Using the spin of an open shell in a 2-RDM bound: 7 electrons in 7 orbitals of SiCl at 2.85 Å

SiCl, with its nuclei 2.85 Å apart along z. We keep 7 electrons in 7 localized ROHF/cc-pVDZ orbitals of the doublet, and freeze the other 24. Filled in the mean field: 1 = s(Si), 2 = σ(Si–Cl), 3 = px(Cl). Half filled: 4 = px(Si). Empty: 5 = py(Si), 6 = σ*(Si–Cl), 7 = outer sd(Si). Outer orbitals lie beyond the valence shells.

H = Σ h_pq E_pq + ½ Σ (pq|rs)(E_pq E_rs − δ_qr E_ps), where E_pq = a_p†a_q + b_p†b_q, and a and b annihilate up and down electrons. Our bounds are for this finite model, defined by these rounded integrals, with h_pq = h_qp, (pq|rs) = (qp|rs) = (rs|pq) and all others zero. Repulsion integrals under 4 were replaced by their mean field. All energies are in millihartree.
h11 = −2153, h22 = −2403, h33 = −2221, h44 = −1814, h55 = −1825, h66 = −1945, h77 = −1356, h12 = −99, h16 = −153, h17 = 93, h26 = 113, h27 = −38, h34 = 20, h67 = −130
(11|11) = 428, (11|22) = 227, (11|33) = 171, (11|44) = 379, (11|55) = 376, (11|66) = 345, (11|77) = 354, (22|22) = 476, (22|33) = 419, (22|44) = 222, (22|55) = 225, (22|66) = 309, (22|77) = 231, (33|33) = 510, (33|44) = 176, (33|55) = 178, (33|66) = 253, (33|77) = 185, (44|44) = 373, (44|55) = 330, (44|66) = 309, (44|77) = 336, (55|55) = 370, (55|66) = 310, (55|77) = 315, (66|66) = 342, (66|77) = 302, (77|77) = 326
(12|12) = 12, (14|14) = 83, (15|15) = 81, (16|16) = 65, (17|17) = 40, (23|23) = 30, (24|24) = 4, (25|25) = 4, (26|26) = 74, (27|27) = 13, (34|34) = 5, (36|36) = 7, (45|45) = 21, (46|46) = 19, (47|47) = 49, (56|56) = 19, (57|57) = 20, (67|67) = 26
(11|16) = −12, (11|17) = −51, (11|26) = 69, (11|27) = 19, (11|34) = 17, (11|67) = −5, (22|12) = 19, (22|16) = 49, (22|26) = −83, (22|27) = 7, (22|34) = −16, (22|67) = 51, (33|12) = 9, (33|16) = 36, (33|26) = −102, (33|27) = −14, (33|34) = −33, (33|67) = 47, (44|16) = 4, (44|17) = −61, (44|26) = 55, (44|27) = 17, (44|34) = 17, (55|16) = 7, (55|17) = −27, (55|26) = 53, (55|27) = 17, (55|34) = 14, (66|12) = 10, (66|16) = 18, (66|17) = −21, (66|26) = 25, (66|27) = 15, (66|34) = 6, (66|67) = 15, (77|16) = −4, (77|17) = −40, (77|26) = 45, (77|27) = 14, (77|34) = 13, (77|67) = −6
(12|16) = 26, (12|26) = 4, (12|27) = 8, (12|67) = 10, (13|14) = 6, (13|47) = −4, (14|23) = 6, (14|46) = 6, (14|47) = −54, (15|56) = 8, (15|57) = 21, (16|27) = 12, (16|67) = 25, (17|26) = −9, (17|34) = −5, (23|36) = −12, (23|37) = −6, (23|46) = 5, (24|46) = 8, (25|56) = 8, (26|27) = 18, (26|34) = 16, (26|67) = −14, (27|34) = 4, (27|67) = 8, (34|67) = −4, (46|47) = −6

How cheaply can we narrow the window on the energy E of the lowest doublet, and how much comes from its spin alone? The variational 2-RDM (two-electron reduced density matrix) lower bound, or bootstrap, is a semidefinite program. Its unknowns are the one- and two-body moments (expectation values), and it minimizes ⟨H⟩ under conditions that the true state meets. The moments that it finds, the minimizer, need not be those of any state. They can be taken real, and averaged over spin rotations and the changes of orbitals' signs that leave H unchanged. For an open shell, averaging over rotations makes the program smaller but the bound weaker. We start with the sum rules ⟨N⟩ = 7, ⟨E_pq N⟩ = 7⟨E_pq⟩ and ⟨S²⟩ = ¾, and with ⟨O†O⟩ ≥ 0 for every O that removes two electrons (the P condition), adds two (Q) or moves one (G). Our plan from the start is to take the state with Sz = S in place of the average over rotations. In the first step we compare that with some cheap conditions, and then we set a target for the gap. At each later step we try further conditions, going on to larger ones, up to a limit, if none gains much. We shortlist them by their results, and from that list keep the cheapest that meets the target, or else the cheapest that gains at least half as much as the best.

For orbital 1, say, α1 = a1†a1, β1 = b1†b1, α1′ = 1 − α1, n1 = E11, q1 = n1 − 1, S1 is its spin, and z1, s1 and d1 project on zero, single and double occupation. A configuration lists the number of electrons in each orbital. The upper bound comes from a trial state, here the lowest doublet eigenvector, at −9342.63. Its main configurations, with their weights rounded down, are 2221000 94.4%, 0221200 1.6%, 2021020 1.3%, 1221001 0.65%, 0221020 0.54%, 2121010 0.48%. Numbers are computed in floating point unless they are called proved. Proved bounds are rounded outwards. Unproved energies and gains can be off by 1 in their last digit, as we round them so that they add up. Working uses the printed numbers, an expectation value given without working uses the unrounded moments, and a 0 may be a small number rounded.

Step 1. P, Q and G give −9357.00, which leaves a gap of 14.37. We show a few of the moments, rounded, in units of 10⁻³. We mostly pick ones that differ a lot from the trial state's, or that a test below depends on.
moment | meaning | trial state | minimizer
n5 | electrons in py(Si) | 35 | 289
s4 | px(Si) singly occupied | 997 | 783
z1 | s(Si) empty | 23 | 42
S1·S4 | spin correlation of s(Si) and px(Si) | −2 | 9
S2·S4 | spin correlation of σ(Si–Cl) and px(Si) | −3 | −22
S2·S5 | spin correlation of σ(Si–Cl) and py(Si) | 0 | −25
E62 | an electron from σ(Si–Cl) to σ*(Si–Cl) | 66 | 59
Against the trial state, the minimizer changes the terms of H that move no electrons by +18.2. Among the others, it saves most on moving an electron from σ(Si–Cl) to σ*(Si–Cl) (−7.8), then a pair from s(Si) to px(Si) (−6.2), then an electron from s(Si) to outer sd(Si) (−6.0).

In this step we search separately for inequalities that involve the total spin, and reserve up to two numbered tests for them, even if other kinds of test promise more. To find the other numbered tests, we scan thousands of simple inequalities and equations at the minimizer, and pick a few that it breaks, favouring short ones with a large estimated gain. For contrast, we sometimes add one that it meets.

(1) Let T = S2 + S7, the spin of σ(Si–Cl) and outer sd(Si), and R = S − T. They must couple to spin ½, so T·S = ½(S² + T² − R²) is 0 if T² = 0, and otherwise has these ranges: T² = ¾, −¼ to ¾; T² = 2, −½ to 1. So T² + 3 T·S ≥ 0.
⟨T²⟩ = ⟨¾ s2 + ¾ s7 + 2 S2·S7⟩ = ¾(22) + ¾(10) + 2(−6) = 12
⟨T·R⟩ = ⟨S1·S2 + S2·S3 + S2·S4 + S2·S5 + S2·S6 + S1·S7 + S3·S7 + S4·S7 + S5·S7 + S6·S7⟩ = −2 + 0 + (−22) + (−25) + (−7) + 0 + (−2) + (−11) + 0 + 1 = −68
With T·S = T² + T·R, ⟨T² + 3 T·S⟩ = ⟨4 T² + 3 T·R⟩ = 4(12) + 3(−68) = −156, which is impossible. The trial state gives 14.3.

(2) While s(Si) holds one electron, the other orbitals have spin 0 or 1, to make ½ in all. Then S1·S = ½(S² + S1² − (S − S1)²) is ¾ or −¼. So S1·S ≤ ¾ s1.
⟨S1·S⟩ = ⟨¾ s1 + S1·S2 + S1·S3 + S1·S4 + S1·S5 + S1·S6 + S1·S7⟩ = ¾(2) + (−2) + (−1) + 9 + 9 + 2 + 0 = 18.5
⟨¾ s1 − S1·S⟩ = ¾(2) − 18.5 = −17, which is impossible. The trial state gives 2.5.

(3) An odd number of electrons in py(Si) leaves a net spin. With Y = n5 − 1 and T = 2 S1 − S5, Y + 2Tz is odd, so its square is at least 1, and averaging over rotations gives 3Y² + 4T² ≥ 3.
⟨Y²⟩ = ⟨1 − n5 + 2 d5⟩ = 1000 − 289 + 2(18) = 747
⟨T²⟩ = ⟨3 s1 + ¾ s5 − 4 S1·S5⟩ = 3(2) + ¾(254) − 4(9) = 160.5
⟨3Y² + 4T² − 3⟩ = 3(747) + 4(160.5) − 3000 = −117, which is impossible. The trial state gives 121.

Erdahl's T1 condition is ⟨O†O + OO†⟩ ≥ 0 for any sum O of products of three annihilators. The three-body terms cancel. T2 is like T1, but for products of a creator followed by two annihilators. T2′ extends T2 by letting each of its two squares add its own single annihilators, on any of the same orbitals, to O. Braces limit O to some orbitals. Three sets in braces give the orbitals for each of O's three factors. We can ask that a few orbitals have a positive reduced density matrix, with only the electron numbers and spins that the other orbitals can complete. Its higher moments are new unknowns, shared with any other condition on those orbitals.
A condition's cost is its number of Lagrange multipliers: one for an equation or inequality, and r(r + 1)/2 for each spin block with r rows, which makes 3724 for P, Q and G. Its least eigenvalue is that of its matrix at the current minimizer, in the moments' units, with a row for each distinct product of operators. Its gain is the rise in the bound when we add it and solve again. A density matrix has a row for each allowed state. Higher moments are chosen to make the least eigenvalue as large as possible, even where kept conditions share them.
Instead of averaging over rotations, we can take the member |ψ⟩ of the multiplet with Sz = S. Its up and down moments are then separate unknowns, the sum rules say that N↑ − 4, N↓ − 3 and S₊ = Σ a_p†b_p annihilate it, and each block has one change in Sz instead of one spin.
To search for good orbitals for a type of condition, we estimate the gains of many choices, solve with up to three of the most promising, and list the best. Other candidates may just take the orbitals of a numbered test. In all we solve with 16 conditions, and list 11.
condition | cost | least eigenvalue | gain
(2) alone | 1 | – | 0.70
(1) alone | 1 | – | 0.83
(2) for every choice of orbitals | 7 | – | 1.03
density matrix of {1,5} | 15 | −4.2 | 0.58
(1) for every choice of orbitals | 21 | – | 0.91
(3) for every choice of orbitals | 42 | – | 0.62
T2 on {1,6,7}†{1,7}{4,5} | 378 | −23 | 4.17
density matrix of {1,2,4,7} | 943 | −0.54 | 4.86
T1 on {1,2,4,5,6,7} | 2695 | −20 | 5.78
T2′ on {1,4,5,7} | 2928 | −24 | 4.35
P, Q and G for Sz = S | 10675 | – | 6.60
Taking Sz = S gains most in this table, but we put a low cap on the others' cost. Adding all of T1 instead would gain 6.41 at a cost of 6958. As planned, we take Sz = S from now on, and the gap falls to 7.77. We set a target of 0.7.

Step 2. The unit is now 10⁻⁴.
moment | meaning | trial state | minimizer
s4 | px(Si) singly occupied | 9972 | 7647
z1 | s(Si) empty | 232 | 294
α4 − β4 | spin density of px(Si) | 9852 | 7424
α5 − β5 | spin density of py(Si) | 0 | 2344
E62 | an electron from σ(Si–Cl) to σ*(Si–Cl) | 662 | 568

The negative eigenvalues of the whole T1 matrix, over spin orbitals, add up to −2578 in those units, with most weight on products of the orbitals 145 (7%), 126 (6%), 347 (5%) and 156 (5%). Those of T2 add up to −12706, led by 1†14 (3%), 1†26 (3%), 1†16 (3%) and 6†26 (2%).

(4) The spin of s(Si) can't pair fully with σ(Si–Cl) and px(Si) at once. They have spin j ≤ 1, and its product with a spin ½ is at least −(j + 1)/2. So S1·(S2 + S4) ≥ −s1.
⟨s1 + S1·S2 + S1·S4⟩ = 41 + (−17) + (−7) = 17, so it holds. The trial state gives 72.

(5) This tests the amplitude for moving an electron from s(Si) to outer sd(Si) with the T2 operators u = b1†a1a7, v = b2†a1a6 and w = b4†a1a4, writing (u,v) for ⟨u†v + vu†⟩.
(u,u) = ⟨α1β1′α7 + α1′β1α7′⟩ = ⟨α1′ − α1′β1′ − α1′α7 + β1′α7⟩ = 304 − 294 − 102 + 104 = 12
(v,v) = ⟨α1β2′α6 + α1′β2α6′⟩ = ⟨α1′ − α1′β2′ − α1′α6 + β2′α6⟩ = 304 − 142 − 191 + 232 = 203
(w,w) = ⟨α1α4β4′ + α1′α4′β4⟩ = ⟨α4 − α1′α4 + α1′β4 − α4β4⟩ = 7630 − 155 + 149 − 95 = 7529
(u,v) = ⟨−a7†b2†b1a6⟩ = 17
(u,w) = ⟨−a7†b4†b1a4⟩ = −748
(v,w) = ⟨−a6†b4†b2a4⟩ = 455
For O = 9u − 2v + w, (O,O) = 81(12) + 4(203) + 7529 − 36(17) + 18(−748) − 4(455) = −6583, which is impossible. The trial state gives 2370. Mixing in 6583/8953 ≈ 74% of the trial state would repair it, so alone it can close at most that much of the gap.

(6) In a doublet, the spins of s(Si) and outer sd(Si) are correlated equally along every axis, since 3 S1z S7z − S1·S7 has spin 2, which can't couple ½ to ½.
⟨3 S1z S7z − S1·S7⟩ = ⟨−½ α1′α7 + ½ β1′α7 + ½ α1′β7 + a1†b7†b1a7 − ½ β1′β7⟩ = −½(102) + ½(104) + ½(22) + (−10) − ½(50) = −23, which is impossible.

Spin-resolved P, Q and G count only the part of O|ψ⟩ whose spin equals its Sz = M ≥ 0. With O′ = [S₊, O] and O″ = [S₊, O′], its squared norm is ⟨O†O⟩ − ⟨O′†O′⟩/(2M + 2) + ⟨O″†O″⟩/(2(2M + 2)(2M + 3)). The quadrupole sum rules say that all two-body operators of spin 2 have zero expectation in a doublet.
We solve with 12 conditions, and list 9.
condition | cost | least eigenvalue | gain
(5) alone | 1 | – | 0.94
quadrupole sum rules | 231 | – | 0.82
T2 on {1,2,4}†{1}{4,6,7} | 846 | −80 | 1.36
T2 on {1,4,7} | 1422 | −91 | 1.32
spin-resolved Q | 1456 | −50 | 0.29
spin-resolved P | 1456 | −58 | 0.34
T2′ on {1,6,7}†{1,2,6}{1,2,6} | 2070 | −91 | 1.27
T1 on {1,5,6}{1,2,5,6}{2,5,6,7} | 2180 | −113 | 1.31
spin-resolved G | 6076 | −106 | 1.75
We keep (5) alone, and the gap falls to 6.83.

Step 3.
moment | meaning | trial state | minimizer
q4 | excess electrons in px(Si) | 27 | −2444
s4 | px(Si) singly occupied | 9972 | 7354
α4 − β4 | spin density of px(Si) | 9852 | 7169
α5 − β5 | spin density of py(Si) | 0 | 2688
E41² | a pair from s(Si) to px(Si) | 0 | −724

The negative eigenvalues of T1 add up to −2067, led by 126 (9%), 145 (5%), 155 (5%) and 347 (5%). Those of T2 add up to −9296, led by 1†26 (3%), 1†16 (3%), 6†26 (3%) and 1†14 (3%).

(7) In a doublet, the spins of σ(Si–Cl) and σ*(Si–Cl) are correlated equally along every axis, since 3 S2z S6z − S2·S6 has spin 2, which can't couple ½ to ½.
⟨3 S2z S6z − S2·S6⟩ = ⟨−½ α2′α6 + ½ β2′α6 + ½ α2′β6 + a2†b6†b2a6 − ½ β2′β6⟩ = −½(289) + ½(225) + ½(189) + 33 − ½(240) = −24.5, which is impossible.

(8) The spin of px(Cl) can couple to outer sd(Si) only while that holds one electron, and S3·S7 is −¾ in a singlet and ¼ in a triplet. So S3·S7 ≤ ¼ s7.
⟨¼ s7 − S3·S7⟩ = ¼(93) − 16 = 7.25, so it holds. The trial state gives 22.

We solve with 22 conditions, and list 12. From a long list like this one we also drop some at random, but never the best of all.
condition | cost | least eigenvalue | gain
(8) for every choice of orbitals | 42 | – | 0.00
T2 on {1,7} | 116 | −11 | 0.03
quadrupole sum rules | 231 | – | 0.49
spin-resolved Q | 1456 | −50 | 0.14
spin-resolved P | 1456 | −45 | 0.18
T2′ on {1,2,6} | 1896 | −64 | 0.50
T1 on {1,2,5,6,7} | 2660 | −106 | 1.14
T2 on {1,2,6,7}†{1,2}{2,6,7} | 4580 | −70 | 1.34
spin-resolved G | 6076 | −81 | 1.22
T1 on {1,2,4,5,6,7} | 8610 | −121 | 2.85
T2′ on {1,2,6,7} | 9912 | −101 | 2.14
T2 on {1,2,5,6,7}†{1,2}{1,5,6,7} | 13470 | −81 | 1.66
We keep T1 on {1,2,4,5,6,7}, and the gap falls to 3.98.

Step 4.
moment | meaning | trial state | minimizer
q4 | excess electrons in px(Si) | 27 | −2430
s4 | px(Si) singly occupied | 9972 | 7393
α4 − β4 | spin density of px(Si) | 9852 | 7219
α5 − β5 | spin density of py(Si) | 0 | 2587
E41² | a pair from s(Si) to px(Si) | 0 | −702
Against the trial state, the minimizer changes the terms of H that move no electrons by +8.1. Among the others, it saves most on moving a pair from s(Si) to px(Si) (−5.8), then an electron from σ(Si–Cl) to σ*(Si–Cl) (−3.8), then two electrons from σ(Si–Cl) and px(Cl) to px(Si) and σ*(Si–Cl) (−1.8).

The negative eigenvalues of T1 add up to −647, led by 367 (10%), 347 (8%), 145 (6%) and 237 (6%). Those of T2 add up to −3897, led by 1†14 (5%), 1†16 (4%), 1†17 (4%) and 1†12 (3%).

(9) This tests the amplitude for moving an electron from s(Si) to outer sd(Si) with the T2 operators u = b1†a1a7, v = b4†a4a7, w = b2†a1a6 and x = b4†a1a4.
(u,u) = ⟨α1β1′α7 + α1′β1α7′⟩ = ⟨α1′ − α1′β1′ − α1′α7 + β1′α7⟩ = 289 − 275 − 31 + 58 = 41
(v,v) = ⟨α4β4′α7 + α4′β4α7′⟩ = ⟨β4 − α4β4 + α4α7 − β4α7⟩ = 175 − 89 + 16 − 52 = 50
(w,w) = ⟨α1β2′α6 + α1′β2α6′⟩ = ⟨α1′ − α1′β2′ − α1′α6 + β2′α6⟩ = 289 − 57 − 138 + 197 = 291
(x,x) = ⟨α1α4β4′ + α1′α4′β4⟩ = ⟨α4 − α1′α4 + α1′β4 − α4β4⟩ = 7395 − 233 + 95 − 89 = 7168
(u,v) = ⟨−a1†b4†b1a4⟩ = −2
(u,w) = ⟨−a7†b2†b1a6⟩ = 15
(u,x) = ⟨−a7†b4†b1a4⟩ = −549
(v,w) = 0
(v,x) = ⟨−a7†a1α4 + a7†a1β4⟩ = −(−223) + 12 = 235
(w,x) = ⟨−a6†b4†b2a4⟩ = 317
For O = 11u − 3v − 2w + x, (O,O) = 121(41) + 9(50) + 4(291) + 7168 − 66(−2) − 44(15) + 22(−549) + 12(0) − 6(235) − 4(317) = −1541, which is impossible. The trial state gives 1835. So alone it can close at most 1541/3376 ≈ 46% of the gap.

We solve with 11 conditions, and list 10.
condition | cost | least eigenvalue | gain
(9) alone | 1 | – | 0.10
(9) with any coefficients | 10 | −12 | 0.11
quadrupole sum rules | 231 | – | 0.25
spin-resolved P | 1456 | −8.1 | 0.04
spin-resolved Q | 1456 | −21 | 0.07
T1 on {3,4}{1,2,3,6}{1,4,6,7} | 3932 | −42 | 0.29
spin-resolved G | 6076 | −32 | 0.61
T2 on {1,2,4,7} | 8432 | −39 | 0.68
T2′ on {1,2,6,7} | 9912 | −50 | 1.03
T2′ on {1,2,4,6,7}†{1,2,4}{1,4,7} | 13140 | −49 | 1.18
We keep spin-resolved G, and the gap falls to 3.37.

Step 5.
moment | meaning | trial state | minimizer
s4 | px(Si) singly occupied | 9972 | 7024
z1 | s(Si) empty | 232 | 268
α4 − β4 | spin density of px(Si) | 9852 | 6854
α5 − β5 | spin density of py(Si) | 0 | 2944
E41² | a pair from s(Si) to px(Si) | 0 | −783

The negative eigenvalues of T1 add up to −541, led by 367 (11%), 347 (8%), 145 (7%) and 114 (6%). Those of T2 add up to −3057, led by 1†14 (5%), 1†16 (4%), 1†17 (4%) and 1†12 (3%).

(10) This tests the amplitude for moving an electron from s(Si) to outer sd(Si) with the T2 operators u = b1†a1a7, v = b2†a1a6, w = b2†a2a7 and x = b4†a1a4.
(u,u) = ⟨α1β1′α7 + α1′β1α7′⟩ = ⟨α1′ − α1′β1′ − α1′α7 + β1′α7⟩ = 279 − 268 − 30 + 62 = 43
(v,v) = ⟨α1β2′α6 + α1′β2α6′⟩ = ⟨α1′ − α1′β2′ − α1′α6 + β2′α6⟩ = 279 − 55 − 130 + 193 = 287
(w,w) = ⟨α2β2′α7 + α2′β2α7′⟩ = ⟨α2′ − α2′β2′ − α2′α7 + β2′α7⟩ = 255 − 164 − 23 + 14 = 82
(x,x) = ⟨α1α4β4′ + α1′α4′β4⟩ = ⟨α4 − α1′α4 + α1′β4 − α4β4⟩ = 7044 − 228 + 104 − 105 = 6815
(u,v) = ⟨−a7†b2†b1a6⟩ = 18
(u,w) = ⟨−a1†b2†b1a2⟩ = −14
(u,x) = ⟨−a7†b4†b1a4⟩ = −540
(v,w) = ⟨a2†a7†a6a1⟩ = 25
(v,x) = ⟨−a6†b4†b2a4⟩ = 269
(w,x) = 0
For O = 11u − 2v + 2w + x, (O,O) = 121(43) + 4(287) + 4(82) + 6815 − 44(18) + 44(−14) + 22(−540) − 8(25) − 4(269) + 4(0) = −1070, which is impossible. The trial state gives 1725. So alone it can close at most 1070/2795 ≈ 38% of the gap.

We solve with 15 conditions, and list 12.
condition | cost | least eigenvalue | gain
(10) alone | 1 | – | 0.07
quadrupole sum rules | 231 | – | 0.16
density matrix of {1,4,7} | 232 | – | 0.34
T2 on {1,4,7} | 1422 | −29 | 0.18
spin-resolved Q | 1456 | −13 | 0.03
spin-resolved P | 1456 | −2.9 | 0.03
T2 on {1,2,4}†{1,2}{4,6,7} | 3312 | −15 | 0.24
T1 on {1,2,6,7}{1,3,4,6,7}{2,3,4,6,7} | 8252 | −41 | 0.33
T2′ on {1,2,4,7} | 9912 | −36 | 0.45
all of T1 | 23016 | −51 | 0.69
T2 on {1,2,4,6,7}†{1,2,4,6}{1,2,4,6,7} | 31620 | −49 | 1.20
T2 on {1,2,4,6,7} | 33350 | −50 | 1.26
We keep all of T1, and the gap falls to 2.68.

Step 6.
moment | meaning | trial state | minimizer
s4 | px(Si) singly occupied | 9972 | 7281
z1 | s(Si) empty | 232 | 263
α4 − β4 | spin density of px(Si) | 9852 | 7112
α5 − β5 | spin density of py(Si) | 0 | 2704
E41² | a pair from s(Si) to px(Si) | 0 | −715

The negative eigenvalues of T2 add up to −1200, led by 1†16 (8%), 1†14 (7%), 1†17 (7%) and 1†12 (6%).

(11) This tests the amplitude for moving an electron from s(Si) to outer sd(Si) with the T2 operators u = b1†a1a7, v = b2†a1a7, w = b2†a1a6 and x = b4†a1a4.
(u,u) = ⟨α1β1′α7 + α1′β1α7′⟩ = ⟨α1′ − α1′β1′ − α1′α7 + β1′α7⟩ = 41
(v,v) = ⟨α1β2′α7 + α1′β2α7′⟩ = ⟨α1′ − α1′β2′ − α1′α7 + β2′α7⟩ = 204
(w,w) = ⟨α1β2′α6 + α1′β2α6′⟩ = ⟨α1′ − α1′β2′ − α1′α6 + β2′α6⟩ = 288
(x,x) = ⟨α1α4β4′ + α1′α4′β4⟩ = ⟨α4 − α1′α4 + α1′β4 − α4β4⟩ = 7040
(u,v) = ⟨b2†b1α1′ − b2†b1α7⟩ = 31
(u,w) = ⟨−a7†b2†b1a6⟩ = 18
(u,x) = ⟨−a7†b4†b1a4⟩ = −543
(v,w) = ⟨−a7†a6α1′ + a7†a6β2′⟩ = 29
(v,x) = ⟨−a7†b4†b2a4⟩ = 73
(w,x) = ⟨−a6†b4†b2a4⟩ = 275
For O = 12u − 2v − w + x, (O,O) = 144(41) + 4(204) + 288 + 7040 − 48(31) − 24(18) + 24(−543) + 4(29) − 4(73) − 2(275) = −1630, which is impossible. The trial state gives 831.

We solve with 8 conditions, and list 7.
condition | cost | least eigenvalue | gain
quadrupole sum rules | 231 | – | 0.16
density matrix of {1,4,7} | 232 | – | 0.19
T2 on {1,2,4}†{1}{4,6,7} | 846 | −11 | 0.13
spin-resolved P | 1456 | −1.5 | 0.01
spin-resolved Q | 1456 | −2.6 | 0.01
T2′ on {1,2,6,7} | 9912 | −43 | 0.64
T2 on {1,2,4,6,7} | 33350 | −43 | 0.97
We keep T2′ on {1,2,6,7}, and the gap falls to 2.04.

We stop here, at our limit of six steps.

The bound falls short of the target. All three spin-resolved conditions and the quadrupole sum rules, in place of our additions, would leave 5.37. Leaving out each addition in turn would lose 0.00, 0.00, 0.26, 0.59 and 0.64. For comparison, P, Q and G for Sz = S would leave 3.20 with all of T1 at a cost of 23016, or 0.08 with all of T2′ at a cost of 276276.

For the conditions that we kept, the Lagrange multipliers write H as a constant plus terms with nonnegative expectation values (a sum-of-squares certificate, too long to print). Rounding them and the trial state, checking in exact arithmetic and rounding the result outwards proves −9344.68 ≤ E ≤ −9342.63.
Evaluating the certificate in the trial state shows where the remaining gap is, rounded so as to add up: 0.10 in P, 0.08 in Q, 0.18 in G, 0.69 in spin-resolved G, 0.71 in all of T1 and 0.28 in T2′ on {1,2,6,7}. The other conditions have under 0.01 each.